Cutting an acyclic C₁₄H₁₆ non-Kekulé diradical into fragments: lower bounds in the Hubbard model

The molecule is C₁₄H₁₆, with the SMILES [CH2]C(=C)C=C([CH2])C(=C)C(=C)C(=C)C=C. Its 14 carbons, numbered in that order, have one π orbital each, and the 13 bonds are 1–2–3, 4–5–6, 7–8, 9–10, 11–12, 13–14, 2–4, 5–7, 7–9, 9–11 and 11–13. The Hamiltonian is H = −t Σ hᵢⱼ + U Σ nᵢ↑nᵢ↓, where hᵢⱼ = Σσ (c†ᵢσ cⱼσ + h.c.) hops along a bond. Here t = 1 and U = 4, so energies are in units of t.

We bound E₀, the lowest energy of this finite lattice model with 14 π electrons, using interacting pieces of at most six atoms.

Bounds are rounded outwards (lower ones down, upper ones up, after a tiny safety margin that can shift even round values). Gaps and percentages come from the printed numbers.

From above, the best determinant found, with Sᶻ = 1, gives −5.982 and a matrix-product state of bond dimension 200 gives E₀ ≤ −7.287, with a hopping energy of −12.2. For a lower bound, put xᵢ = nᵢ − 1 and qᵢ = xᵢ²/2. Since Σxᵢ = 0, the on-site terms equal 4Σqᵢ. If H is cut into pieces, E₀ is at least the sum of their lowest eigenvalues, each taken over all electron numbers N and spins S (Anderson's bound).

Start with the bonds. Each term is shared equally among those of the 13 pieces that contain it. Like pieces share a row.

piece | how many | N, S | energy ≥
−h₁₂ + 4q₁ + (4/3)q₂ | 6 | 2, 0 | −1.07037
−h₂₄ + (4/3)q₂ + 2q₄ | 3 | 2, 0 | −1.33334
−h₅₇ + (4/3)(q₅ + q₇) | 3 | 2, 0 | −1.44152
−h₁₃,₁₄ + 2q₁₃ + 4q₁₄ | 1 | 2, 0 | −1.00001

So E₀ ≥ −6×1.07037 − 3×1.33334 − 3×1.44152 − 1.00001 = −15.74681. The pieces' ground states disagree: ⟨q₅⟩ is 0.111 in {5, 6} but 0.171 in {5, 7} (the symmetry-averaged trial state has 0.120). Moving a little of a term to the piece where it contributes the higher energy raises the sum.

The next table tunes the shares, then adds a free-electron piece that spans the whole graph (its minimum is −Σ|one-electron levels|), and then lets overlapping pieces trade terms Sᵢ·Sⱼ, xᵢxⱼ and longer hops that cancel in the sum. A piece that lies inside a larger one is dropped.

pieces | how many | atoms in each | equal | tuned | free piece | trades | gap/hopping energy | seconds
bonds | 13 | 2 | −15.747 | −15.530 | −12.260 | −12.260 | 41% | 2.1
stars (an atom and its neighbours) | 7 | 3–4 | −9.114 | −7.805 | −7.805 | −7.754 | 3.8% | 2.6
connected triples | 17 | 3 | −10.606 | −9.592 | −9.520 | −9.465 | 18% | 4.2
connected sets of four | 23 | 4 | −10.515 | −7.796 | −7.796 | −7.668 | 3.1% | 22
bonds with all their neighbours | 6 | 5–6 | −8.817 | −7.519 | −7.519 | −7.450 | 1.3% | 24

For the bonds with all their neighbours, the three steps remove 85%, 0% and 5% of the equal shares' gap.

Here is a whole certificate on the bonds with all their neighbours, with the shares from the column “tuned” rounded. A piece's slack is its mean in the trial state less its bound.

piece | copies | N, S | energy ≥ | slack
−(h₁₂ + h₂₃) − 0.98h₂₄ − 0.32h₄₅ + 4(q₁ + q₃) + 4.01q₂ + 3.4q₄ − 0.26q₅ | 1 | 5, 1/2 | −1.834 | 0.068
−0.02h₂₄ − 0.1h₄₅ − 0.12h₅₆ − 0.06h₅₇ − 0.01q₂ + 0.31q₄ + 0.46q₅ + 0.5q₆ + 0.01q₇ | 1 | 5, 1/2 | −0.171 | 0.014
−0.58h₄₅ − 0.88h₅₆ − 0.79h₅₇ − 0.67h₇₈ − 0.31h₇₉ + 0.29q₄ + 3.85q₅ + 3.5q₆ + 2.66q₇ + 2.76q₈ − 0.1q₉ | 1 | 6, 0 | −1.856 | 0.078
−0.15h₅₇ − 0.33h₇₈ − 0.5h₇₉ − 0.61h₉,₁₀ − 0.3h₉,₁₁ − 0.05q₅ + 1.38q₇ + 1.24q₈ + 2.58q₉ + 2.42q₁₀ + 0.04q₁₁ | 1 | 6, 0 | −1.082 | 0.040
−0.19h₇₉ − 0.39h₉,₁₀ − 0.29h₉,₁₁ − 0.18h₁₁,₁₂ − 0.08h₁₁,₁₃ − 0.05q₇ + 1.6q₉ + 1.58q₁₀ + 0.75q₁₁ + 0.62q₁₂ + 0.04q₁₃ | 1 | 6, 0 | −0.653 | 0.022
−0.41h₉,₁₁ − 0.82h₁₁,₁₂ − 0.92h₁₁,₁₃ − h₁₃,₁₄ − 0.08q₉ + 3.21q₁₁ + 3.38q₁₂ + 3.96q₁₃ + 4q₁₄ | 1 | 4, 0 or 6, 0 | −1.928 | 0.016

So E₀ ≥ −1.834 − 0.171 − 1.856 − 1.082 − 0.653 − 1.928 = −7.524. The slacks add up to 0.238, which is this certificate's gap up to rounding, and 33% of that lies in the piece on {4, 5, 6, 7, 8, 9}. The best entry in the table of all the cuts gives −7.450 ≤ E₀ ≤ −7.287.